Bounds on the strength of the ¹A′ → ¹A″ line of FOCl

FOCl lies in the yz plane, with z pointing from O to Cl and F on the +y side. It has F–O = 1.42 Å, O–Cl = 1.71 Å and ∠FOCl = 107°. Ĥ is the Coulomb Hamiltonian of 20 electrons (14 more are frozen) in 12 orbitals: 7a′² 8a′² 9a′² 2a″² 10a′² 11a′² 3a″² 12a′² 13a′² 4a″² of Hartree–Fock (RHF) in cc-pVDZ, and the 2 virtual combinations closest to the STO-3G space. Its rounded integrals define a finite-basis problem, not the continuum one. Energies are in mEh, with totals counted from E(RHF) = −633.587 Eh. The Fock levels are 7a′ −1679 (74% on F), 8a′ −1367 (55% on O), 9a′ −1084 (73% on Cl), 2a″ −759 (59% on F), 10a′ −746 (65% on F), 11a′ −722 (48% on F), 3a″ −611, 12a′ −596 (41% on O), 13a′ −511 (91% on Cl), 4a″ −482 (74% on Cl), 14a′ 129 (52% on Cl) and 15a′ 241 (57% on O). Percentages are uncertified weights of orbitals on atoms and, below, of vectors in excitations i → a of the RHF determinant (only the largest are listed). The active orbitals are then relaxed to minimize the mean energy of the two states below (CASSCF), and keep their names.

ψ₀ is the lowest of 924 ¹A′ states and ψ₁ the lowest of 792 ¹A″ states (in Cs), ω above it. Bound T = |⟨ψ₁|Σx|ψ₀⟩|, with the sum over electrons, in bohr, and this component's oscillator strength f = ⅔ωT² (ω in Eh), given sharp floors under the next level of each symmetry. The trial pairs φ₀, φ₁ start from the determinant with RHF's occupations and its best combination of single excitations (rank 0/1), and are improved by the Ritz method in their Krylov spaces. Bounds are rounded outwards. Widths are taken from the printed bounds; other table entries, intermediate steps and diagnostics use unrounded values.

As an exception, the bounds on f come from the printed ones on T and ω. The sines s₀ and s₁ and the margin e are rounded up, and the percentage after “at least” down.

ψ₁ is 71% 4a″ → 14a′ and 14% 3a″ → 14a′. The second levels, rounded down and proved by untimed Cholesky factorizations, are β = 111 for ¹A′ (80% 13a′ → 14a′) and 117 for ¹A″ (35% 4a″ → 15a′). Filling the highest eigenvalues of x in these orbitals, 0.95, 0.66, 0.58, 0, 0, 0, 0, 0, 0 and −0.58, with 20 electrons gives ‖Σx‖ ≤ 3.3.

A trial state with mean energy E and spread σ is within an angle tan θ ≤ σ/(β − E) of its target; call the resulting sines s₀ and s₁. Let t = |⟨φ₁|Σx|φ₀⟩|, and let Δ_j = √(‖Σx φ_j‖² − t²) be the size of whatever else the operator makes of φ_j. Splitting each ψ along and across its φ, Cauchy–Schwarz puts T within e = s₁Δ₀ + s₀Δ₁ + s₀s₁‖Σx‖ of t cos θ₀ cos θ₁.

At Krylov 12, tan θ₀ ≤ 2.369/(111 + 102.654) and tan θ₁ ≤ 8.205/(117 − 44.329), so s₀ = 0.0111 and s₁ = 0.113. There t = 0.1187, Δ₀ = 0.231 (30% 3a″ → 14a′ and 20% 3a″ → 15a′) and Δ₁ = 0.787 (68% 9a′ → 14a′ and 7.8% 8a′ → 14a′). So e = 0.113×0.231 + 0.0111×0.787 + 0.0111×0.113×3.3 ≈ 0.039, and T lies between 0.9936×0.1187 − e and 0.1187 + e, in [0.079, 0.158]. Temple's corrections σ²/(β − E) are 0.0263 and 0.926, which put ω in [146.05, 147.01] about E₁ − E₀ = 146.983.
trial pair | dimensions | ms | t | Δ₀ | Δ₁ | s₀ | s₁ | T | ω | f
rank 0/1 | 1/6 | 0.3 | 0.1622 | 0.210 | 0.814 | no bound, as E > β | – | – | – | –
Krylov 2 | 2/2 | 3 | 0.1603 | 0.235 | 0.817 | 0.667 | 0.974 | [0, 3.1] | [−631, 310] | ≤ 2.0
Krylov 4 | 4/4 | 5 | 0.1426 | 0.223 | 0.806 | 0.250 | 0.717 | [0, 1.1] | [77, 164] | [0, 0.14]
Krylov 6 | 6/6 | 7 | 0.1290 | 0.223 | 0.801 | 0.112 | 0.418 | [0, 0.47] | [132, 151] | [0, 0.023]
Krylov 8 | 8/8 | 8 | 0.1222 | 0.227 | 0.796 | 0.0561 | 0.276 | [0, 0.29] | [141.4, 148.1] | [0, 0.0084]
Krylov 12 | 12/12 | 12 | 0.1187 | 0.231 | 0.787 | 0.0111 | 0.113 | [0.079, 0.158] | [146.05, 147.01] | [0.0006, 0.0025]
Krylov 16 | 16/16 | 16 | 0.1168 | 0.232 | 0.781 | 0.00217 | 0.0697 | [0.098, 0.136] | [146.50, 146.87] | [0.00093, 0.00182]
Krylov 24 | 24/24 | 23 | 0.1163 | 0.232 | 0.778 | 0.000102 | 0.00767 | [0.1144, 0.1182] | [146.820, 146.825] | [0.001280, 0.001368]

At Krylov 24, 96% of e comes from the upper state's angle alone; the upper state is 73 below its β, and the lower one 214. T's interval, of first order in the errors, is 3.3% of its middle wide, while ω's, of second order, is 0.0034%. This space has no diffuse or outer correlating orbitals, so the real line can lie far from the model's. The starting pair gives f = 0.00283, at least 106% too high.